Using the spin of an open shell in a 2-RDM bound: 5 electrons in 5 orbitals of the radical [BH]N=CS

The radical CH₃BNS (SMILES [BH]N=CS). Bond lengths in Å: B–N 1.26; N–C 1.31; C–S 1.75. We keep 5 electrons in 5 localized ROHF/cc-pVDZ orbitals of the doublet, and freeze the other 32. Filled in the mean field: 1 = σ(C–S), 2 = π(B–N–C). Half filled: 3 = p(B) − p(C). Empty: 4 = π*(B–N), 5 = σ*(C–S).

H = Σ h_pq E_pq + ½ Σ (pq|rs)(E_pq E_rs − δ_qr E_ps), where E_pq = a_p†a_q + b_p†b_q, and a and b annihilate up and down electrons. Our bounds are for this finite model, defined by these rounded integrals, with h_pq = h_qp, (pq|rs) = (qp|rs) = (rs|pq) and all others zero. All energies are in millihartree.
h11 = −2316, h22 = −1845, h33 = −1633, h44 = −1183, h55 = −1460, h15 = −231, h23 = 173, h24 = 194, h34 = 193
(11|11) = 646, (11|22) = 270, (11|33) = 387, (11|44) = 230, (11|55) = 542, (22|22) = 511, (22|33) = 331, (22|44) = 434, (22|55) = 272, (33|33) = 405, (33|44) = 295, (33|55) = 379, (44|44) = 441, (44|55) = 231, (55|55) = 512
(12|12) = 3, (13|13) = 22, (14|14) = 4, (15|15) = 126, (23|23) = 56, (24|24) = 102, (25|25) = 3, (34|34) = 61, (35|35) = 21, (45|45) = 4
(11|15) = 49, (11|23) = −75, (11|24) = −17, (11|34) = −87, (22|15) = 54, (22|23) = 29, (22|24) = −118, (22|34) = −15, (33|15) = 87, (33|23) = −60, (33|24) = −16, (33|34) = −68, (44|15) = 42, (44|23) = 49, (44|24) = −50, (44|34) = 29, (55|15) = 54, (55|23) = −72, (55|24) = −21, (55|34) = −85
(12|13) = −8, (12|14) = 3, (12|25) = 3, (12|35) = −7, (12|45) = 3, (13|14) = −9, (13|25) = −7, (13|35) = 19, (13|45) = −8, (14|25) = 3, (14|35) = −8, (14|45) = 3, (15|23) = −28, (15|24) = −4, (15|34) = −30, (23|24) = −3, (23|34) = 47, (24|34) = 32, (25|35) = −7, (25|45) = 2, (35|45) = −9

How cheaply can we narrow the window on the energy E of the lowest doublet, and how much comes from its spin alone? The variational 2-RDM (two-electron reduced density matrix) lower bound, or bootstrap, is a semidefinite program. Its unknowns are the one- and two-body moments (expectation values), and it minimizes ⟨H⟩ under conditions that the true state meets. The moments that it finds, the minimizer, need not be those of any state. They can be taken real, and averaged over spin rotations and the changes of orbitals' signs that leave H unchanged. For an open shell, averaging over rotations makes the program smaller but the bound weaker. We start with the sum rules ⟨N⟩ = 5, ⟨E_pq N⟩ = 5⟨E_pq⟩ and ⟨S²⟩ = ¾, and with ⟨O†O⟩ ≥ 0 for every O that removes two electrons (the P condition), adds two (Q) or moves one (G). Our plan from the start is to take the state with Sz = S in place of the average over rotations. In the first step we compare that with some cheap conditions, and then we set a target for the gap. At each later step we try further conditions, going on to larger ones, up to a limit, if none gains much. We shortlist them by their results, and from that list keep the cheapest that meets the target, or else the cheapest that gains at least half as much as the best.

For orbital 1, say, α1 = a1†a1, β1 = b1†b1, α1′ = 1 − α1, n1 = E11, m1 = 2 − n1, S1 is its spin, and z1 and s1 project on zero and single occupation. A configuration lists the number of electrons in each orbital. The upper bound comes from a trial state, here the lowest doublet eigenvector, at −6399.487. Its main configurations, with their weights rounded down, are 22100 95.5%, 21110 1.8%, 20120 1.1%, 02102 0.59%, 22010 0.33%, 21020 0.15%. Numbers are computed in floating point unless they are called proved. Proved bounds are rounded outwards. Unproved energies and gains can be off by 1 in their last digit, as we round them so that they add up. Working uses the printed numbers, an expectation value given without working uses the unrounded moments, and a 0 may be a small number rounded.

Step 1. P, Q and G give −6403.850, which leaves a gap of 4.363. We show a few of the moments, rounded, in units of 10⁻⁴. We mostly pick ones that differ a lot from the trial state's, or that a test below depends on.
moment | meaning | trial state | minimizer
z1 | σ(C–S) empty | 63 | 84
m1m2 | holes in σ(C–S) times holes in π(B–N–C) | 14 | 128
m1n4 | holes in σ(C–S) times electrons in π*(B–N) | 16 | 141
m1n5 | holes in σ(C–S) times electrons in σ*(C–S) | 276 | 350
S1·S4 | spin correlation of σ(C–S) and π*(B–N) | 1 | 17
E51 | an electron from σ(C–S) to σ*(C–S) | 53 | 55
E42² | a pair from π(B–N–C) to π*(B–N) | −2149 | −2483
Against the trial state, the minimizer changes the terms of H that move no electrons by +4.84. Among the others, it saves most on moving a pair from π(B–N–C) to π*(B–N) (−3.41), then an electron from σ(C–S) to σ*(C–S) (−1.44), then two electrons from σ(C–S) and orbital 3 to π*(B–N) and σ*(C–S) (−1.12).

To find the numbered tests, we scan thousands of simple inequalities and equations at the minimizer, and pick a few that it breaks, favouring short ones with a large estimated gain.

(1) X = β4 + α5 − α1′ takes integer values, so X(X − 1) ≥ 0.
⟨½X(X − 1)⟩ = ⟨α1′ − α1′β4 − α1′α5 + β4α5⟩ = 89 − 41 − 88 + 26 = −14, which is impossible. The trial state gives 5.9. Mixing in 14/19.9 ≈ 70% of the trial state would repair it, so alone it can close at most that much of the gap.

(2) W = S1·S3 − S1·S4 vanishes unless σ(C–S) has an unpaired electron. If only orbital 3 has one too, W ≥ −¾, and if only 4 has, W ≥ −¼. If both have, W is 0 in the quartet and ±½√3 in the doublets. So, rounding down, W ≥ −⅞ s1.
⟨⅞ s1 + S1·S3 − S1·S4⟩ = ⅞(11) + (−20) − 17 ≈ −27.4, which is impossible. The trial state gives 14.8. So alone it can close at most 27.4/42.2 ≈ 65% of the gap.

(3) The spin of π*(B–N) can couple to σ(C–S) only while that holds one electron, and S1·S4 is −¾ in a singlet and ¼ in a triplet. So S1·S4 ≤ ¼ s1.
⟨¼ s1 − S1·S4⟩ = ¼(11) − 17 = −14.25, which is impossible. The trial state gives 5.7. So alone it can close at most 14.25/19.95 ≈ 71% of the gap.

Erdahl's T1 condition is ⟨O†O + OO†⟩ ≥ 0 for any sum O of products of three annihilators. The three-body terms cancel. T2 is like T1, but for products of a creator followed by two annihilators. Braces limit O to some orbitals. Doublet or quartet limits O to that spin. We can ask that a few orbitals have a positive reduced density matrix, with only the electron numbers and spins that the other orbitals can complete. Its higher moments are new unknowns, shared with any other condition on those orbitals.
A condition's cost is its number of Lagrange multipliers: one for an equation or inequality, and r(r + 1)/2 for each spin block with r rows, which makes 1000 for P, Q and G. Its least eigenvalue is that of its matrix at the current minimizer, in the moments' units, with a row for each distinct product of operators. Its gain is the rise in the bound when we add it and solve again. A density matrix has a row for each allowed state. Higher moments are chosen to make the least eigenvalue as large as possible, even where kept conditions share them.
Instead of averaging over rotations, we can take the member |ψ⟩ of the multiplet with Sz = S. Its up and down moments are then separate unknowns, the sum rules say that N↑ − 3, N↓ − 2 and S₊ = Σ a_p†b_p annihilate it, and each block has one change in Sz instead of one spin.
To search for good orbitals for a type of condition, we estimate the gains of many choices, solve with up to three of the most promising, and list the best. Other candidates may just take the orbitals of a numbered test. In all we solve with 16 conditions, and list 10.
condition | cost | least eigenvalue | gain
(1) alone | 1 | – | 0.099
(2) alone | 1 | – | 0.065
(3) alone | 1 | – | 0.046
(3) for every choice of orbitals | 20 | – | 0.103
quartet T2 on {1,3,5} | 45 | −19 | 0.295
quartet T1 | 55 | −15 | 0.338
density matrix of {2,3,4} | 103 | −8.6 | 1.359
density matrix of {1,3,4} | 103 | −3.1 | 0.122
T1 on {1,2,3,4} | 220 | −82 | 1.516
P, Q and G for Sz = S | 2795 | – | 3.410
Taking Sz = S gains most in this table, but we put a low cap on the others' cost. Adding all of T1 instead would gain 3.670 at a cost of 875. As planned, we take Sz = S from now on, and the gap falls to 0.953. We set a target of 0.2.

Step 2. The unit is now 10⁻⁵.
moment | meaning | trial state | minimizer
m1m2 | holes in σ(C–S) times holes in π(B–N–C) | 137 | 526
m1n5 | holes in σ(C–S) times electrons in σ*(C–S) | 2757 | 2967
α3 − β3 | spin density of orbital 3 | 96720 | 96642
α4 − β4 | spin density of π*(B–N) | 2007 | 2090
E51² | a pair from σ(C–S) to σ*(C–S) | −15714 | −16113

(4) This tests the amplitude for moving two electrons from orbital 3 and π*(B–N) to σ*(C–S) with the T1 operators u = b1a5b5 and v = b1b3a4, writing (u,v) for ⟨u†v + vu†⟩.
(u,u) = ⟨β1α5β5 + β1′α5′β5′⟩ = ⟨β1′ − β1′α5 − β1′β5 + α5β5⟩ = 820 − 771 − 771 + 704 = −18, which is already impossible
(v,v) = ⟨β1β3α4 + β1′β3′α4′⟩ = ⟨β1′ − β1′β3 − β1′α4 + β3α4⟩ = 820 − 188 − 231 + 1328 = 1729
(u,v) = ⟨−a5†b5†b3a4⟩ = 189
For O = 11u − v, (O,O) = 121(−18) + 1729 − 22(189) = −4607, which is impossible. The trial state gives 401.

(5) In a doublet, the spins of σ(C–S) and σ*(C–S) are correlated equally along every axis, since 3 S1z S5z − S1·S5 has spin 2, which can't couple ½ to ½.
⟨3 S1z S5z − S1·S5⟩ = ⟨−½ α1′α5 + ½ β1′α5 + ½ α1′β5 + a1†b5†b1a5 − ½ β1′β5⟩ = −½(763) + ½(771) + ½(662) + 32 − ½(771) = −18.5, which is impossible.

(6) X = α5 + β5 − β1′ takes integer values, so X(X − 1) ≥ 0.
⟨½X(X − 1)⟩ = ⟨β1′ − β1′α5 − β1′β5 + α5β5⟩ = 820 − 771 − 771 + 704 = −18, which is impossible. The trial state gives 6.5.

T2′ extends T2 by letting each of its two squares add its own single annihilators, on any of the same orbitals, to O. Three sets in braces give the orbitals for each of O's three factors. Spin-resolved P, Q and G count only the part of O|ψ⟩ whose spin equals its Sz = M ≥ 0. With O′ = [S₊, O] and O″ = [S₊, O′], its squared norm is ⟨O†O⟩ − ⟨O′†O′⟩/(2M + 2) + ⟨O″†O″⟩/(2(2M + 2)(2M + 3)). The quadrupole sum rules say that all two-body operators of spin 2 have zero expectation in a doublet.
We solve with 12 conditions, and list 10.
condition | cost | least eigenvalue | gain
(6) for every choice of orbitals | 20 | – | 0.013
quadrupole sum rules | 55 | – | 0.089
T2′ on {3}†{1}{5} | 92 | −25 | 0.004
T1 on {1,3,5} | 92 | −65 | 0.110
T2 on {1,2} | 116 | 71 | 0.000
(4) for every choice of orbitals | 120 | – | 0.028
T1 on {1}{3,5}{4,5} | 122 | −38 | 0.058
spin-resolved Q | 380 | −45 | 0.021
spin-resolved P | 380 | −61 | 0.017
spin-resolved G | 1600 | −111 | 0.235
We keep spin-resolved G, and the gap falls to 0.718.

Step 3.
moment | meaning | trial state | minimizer
m1m2 | holes in σ(C–S) times holes in π(B–N–C) | 137 | 476
m1n5 | holes in σ(C–S) times electrons in σ*(C–S) | 2757 | 2918
α3 − β3 | spin density of orbital 3 | 96720 | 96585
α4 − β4 | spin density of π*(B–N) | 2007 | 2109
E51² | a pair from σ(C–S) to σ*(C–S) | −15714 | −16044

(7) This tests the amplitude for moving two electrons from σ(C–S) to π(B–N–C) and orbital 3 with the T1 operators u = a1b1a5, v = a2b2a5 and w = b2a3a5.
(u,u) = ⟨α1β1α5 + α1′β1′α5′⟩ = ⟨α5 + α1′β1′ − α1′α5 − β1′α5⟩ = 835 + 669 − 743 − 769 = −8, which is already impossible
(v,v) = ⟨α2β2α5 + α2′β2′α5′⟩ = ⟨α5 + α2′β2′ − α2′α5 − β2′α5⟩ = 835 + 1234 − 74 − 175 = 1820
(w,w) = ⟨β2α3α5 + β2′α3′α5′⟩ = ⟨β2′ − β2′α3 − β2′α5 + α3α5⟩ = 2911 − 1453 − 175 + 651 = 1934
(u,v) = ⟨a2†b2†b1a1⟩ = 118
(u,w) = ⟨−a3†b2†b1a1⟩ = 202
(v,w) = ⟨a3†a2β2′ − a3†a2α5⟩ = −322 − 33 = −355
For O = 11u − v − w, (O,O) = 121(−8) + 1820 + 1934 − 22(118) − 22(202) + 2(−355) = −4964, which is impossible. The trial state gives 1086. So alone it can close at most 4964/6050 ≈ 82% of the gap.

(8) In a doublet, the spins of π(B–N–C) and π*(B–N) are correlated equally along every axis, since S2·S4 − 3 S2z S4z has spin 2, which can't couple ½ to ½.
⟨S2·S4 − 3 S2z S4z⟩ = ⟨½ α2′α4 − ½ β2′α4 − ½ α2′β4 − a2†b4†b2a4 + ½ β2′β4⟩ = ½(1770) − ½(2694) − ½(1224) − (−289) + ½(1530) = −20, which is impossible.

The Brillouin conditions are ⟨[H, E_pq]⟩ = 0, which holds in any eigenstate.
We solve with 14 conditions, and list 11.
condition | cost | least eigenvalue | gain
(7) alone | 1 | – | 0.040
Brillouin conditions | 10 | – | 0.000
quadrupole sum rules | 55 | – | 0.077
T2 on {2,3}†{5}{1,5} | 78 | −60 | 0.057
T2 on {1,2} | 116 | 54 | 0.000
(7) for every choice of orbitals | 120 | – | 0.049
T2′ on {2,3}†{1,5}{1,5} | 348 | −75 | 0.107
T1 on {1,5}{1,2,5}{1,3,5} | 362 | −68 | 0.270
spin-resolved Q | 380 | −20 | 0.017
spin-resolved P | 380 | −3.3 | 0.002
density matrices of {1,2,5}, {1,3,5} and {2,3,4} | 615 | – | 0.377
We keep T1 on {1,5}{1,2,5}{1,3,5}, and the gap falls to 0.448.

Step 4.
moment | meaning | trial state | minimizer
m1m2 | holes in σ(C–S) times holes in π(B–N–C) | 137 | 727
m1n5 | holes in σ(C–S) times electrons in σ*(C–S) | 2757 | 2848
α1 − β1 | spin density of σ(C–S) | 88 | 117
α3 − β3 | spin density of orbital 3 | 96720 | 96683
E41E53 | electrons from σ(C–S) to π*(B–N) and from orbital 3 to σ*(C–S) | −482 | 85
Against the trial state, the minimizer changes the terms of H that move no electrons by +0.73. Among the others, it saves most on moving two electrons from σ(C–S) and orbital 3 to π*(B–N) and σ*(C–S) (−0.29), then two electrons from σ(C–S) and π(B–N–C) to orbital 3 and σ*(C–S) (−0.25), then a pair from π(B–N–C) to π*(B–N) (−0.22).

(9) This tests the amplitude for moving two electrons from orbital 3 and π*(B–N) to σ*(C–S) with the T1 operators u = b1a5b5, v = b1b3a4 and w = b1a4b4.
(u,u) = ⟨β1α5β5 + β1′α5′β5′⟩ = ⟨β1′ − β1′α5 − β1′β5 + α5β5⟩ = 846 − 755 − 728 + 643 = 6
(v,v) = ⟨β1β3α4 + β1′β3′α4′⟩ = ⟨β1′ − β1′β3 − β1′α4 + β3α4⟩ = 846 − 172 − 251 + 1274 = 1697
(w,w) = ⟨β1α4β4 + β1′α4′β4′⟩ = ⟨β1′ − β1′α4 − β1′β4 + α4β4⟩ = 846 − 251 − 135 + 1390 = 1850
(u,v) = ⟨−a5†b5†b3a4⟩ = 169
(u,w) = ⟨a5†b5†b4a4⟩ = 112
(v,w) = ⟨b4†b3β1′ − b4†b3α4⟩ = −60 − 346 = −406
For O = 17u − 2v − w, (O,O) = 289(6) + 4(1697) + 1850 − 68(169) − 34(112) + 4(−406) = −6552, which is impossible. The trial state gives 2393.

We solve with 13 conditions, and list 10.
condition | cost | least eigenvalue | gain
(9) with any coefficients | 6 | −23 | 0.043
quadrupole sum rules | 55 | – | 0.060
T1 on {2,3,4} | 92 | −36 | 0.075
T2 on {1,2} | 116 | 73 | 0.000
(9) for every choice of orbitals | 120 | – | 0.037
T2 on {1,2}†{4}{1,2,4} | 230 | −37 | 0.002
spin-resolved Q | 380 | −4.6 | 0.008
spin-resolved P | 380 | −21 | 0.006
density matrices of {1,2,5}, {1,3,5} and {2,3,4} | 615 | – | 0.205
density matrices of {1,2,5}, {2,3,4} and {2,4,5} | 615 | – | 0.197
We keep the density matrices of {1,2,5}, {1,3,5} and {2,3,4}, and the gap falls to 0.243.

Step 5.
moment | meaning | trial state | minimizer
m1n4 | holes in σ(C–S) times electrons in π*(B–N) | 163 | 313
m1n5 | holes in σ(C–S) times electrons in σ*(C–S) | 2757 | 2808
α3 − β3 | spin density of orbital 3 | 96720 | 96698
α4 − β4 | spin density of π*(B–N) | 2007 | 2017
E41E53 | electrons from σ(C–S) to π*(B–N) and from orbital 3 to σ*(C–S) | −482 | −243

(10) This tests the amplitude for moving two electrons from σ(C–S) to π(B–N–C) and orbital 3 with the T1 operators u = a1b1b5, v = a2b2b5 and w = b2a3b5.
(u,u) = ⟨α1β1β5 + α1′β1′β5′⟩ = ⟨β5 + α1′β1′ − α1′β5 − β1′β5⟩ = 721 + 639 − 636 − 714 = 10
(v,v) = ⟨α2β2β5 + α2′β2′β5′⟩ = ⟨β5 + α2′β2′ − α2′β5 − β2′β5⟩ = 721 + 1214 − 47 − 67 = 1821
(w,w) = ⟨β2α3β5 + β2′α3′β5′⟩ = ⟨β2′ − β2′α3 − β2′β5 + α3β5⟩ = 2844 − 1429 − 67 + 641 = 1989
(u,v) = ⟨a2†b2†b1a1⟩ = 112
(u,w) = ⟨−a3†b2†b1a1⟩ = 138
(v,w) = ⟨a3†a2β2′ − a3†a2β5⟩ = −362 − 5 = −367
For O = 18u − v − w, (O,O) = 324(10) + 1821 + 1989 − 36(112) − 36(138) + 2(−367) = −2684, which is impossible. The trial state gives 508.

(11) In a doublet, the spins of σ(C–S) and orbital 3 are correlated equally along every axis, since S1·S3 − 3 S1z S3z has spin 2, which can't couple ½ to ½.
⟨S1·S3 − 3 S1z S3z⟩ = ⟨½ α1′α3 − ½ β1′α3 − ½ α1′β3 − a1†b3†b1a3 + ½ β1′β3⟩ = ½(678) − ½(653) − ½(70) − 51 + ½(134) = −6.5, which is impossible.

We solve with 12 conditions, and list 9.
condition | cost | least eigenvalue | gain
quadrupole sum rules | 55 | – | 0.026
T2 on {1,5}†{4}{2,4} | 78 | −4.3 | 0.000
T1 on {1,2,3} | 92 | −5.6 | 0.006
T2 on {1,2} | 116 | 66 | 0.000
T1 on {5}{1,2}{1,2,3} | 144 | −10 | 0.034
T1 on {1,2}{3,5}{1,2,3} | 362 | −21 | 0.043
spin-resolved P | 380 | −11 | 0.002
spin-resolved Q | 380 | −1.9 | 0.003
density matrices of {1,2,5}, {2,3,4} and {2,4,5} | 615 | – | 0.011
The last addition has cut the gain of the density matrices of {1,2,5}, {2,3,4} and {2,4,5} from 0.197 to 0.011. We keep T1 on {1,2}{3,5}{1,2,3}, and the gap falls to 0.200.

That meets the target, to these digits. All three spin-resolved conditions and the quadrupole sum rules, in place of our additions, would leave 0.633. Leaving out each addition in turn would lose 0.059, 0.041, 0.178 and 0.043. For comparison, P, Q and G for Sz = S would leave 0.039 with all of T1 at a cost of 2660, or 0.003 with all of T2′ at a cost of 36960.

For the conditions that we kept, the Lagrange multipliers write H as a constant plus terms with nonnegative expectation values (a sum-of-squares certificate, too long to print). Rounding them and the trial state, checking in exact arithmetic and rounding the result outwards proves −6399.688 ≤ E ≤ −6399.487. Strictly, that window is slightly wider than the target.
Evaluating the certificate in the trial state shows where the remaining gap is, rounded so as to add up: 0.015 in P, 0.007 in Q, 0.017 in G, 0.079 in spin-resolved G, 0.015 in T1 on {1,5}{1,2,5}{1,3,5}, 0.053 in the density matrices of {1,2,5}, {1,3,5} and {2,3,4} and 0.014 in T1 on {1,2}{3,5}{1,2,3}.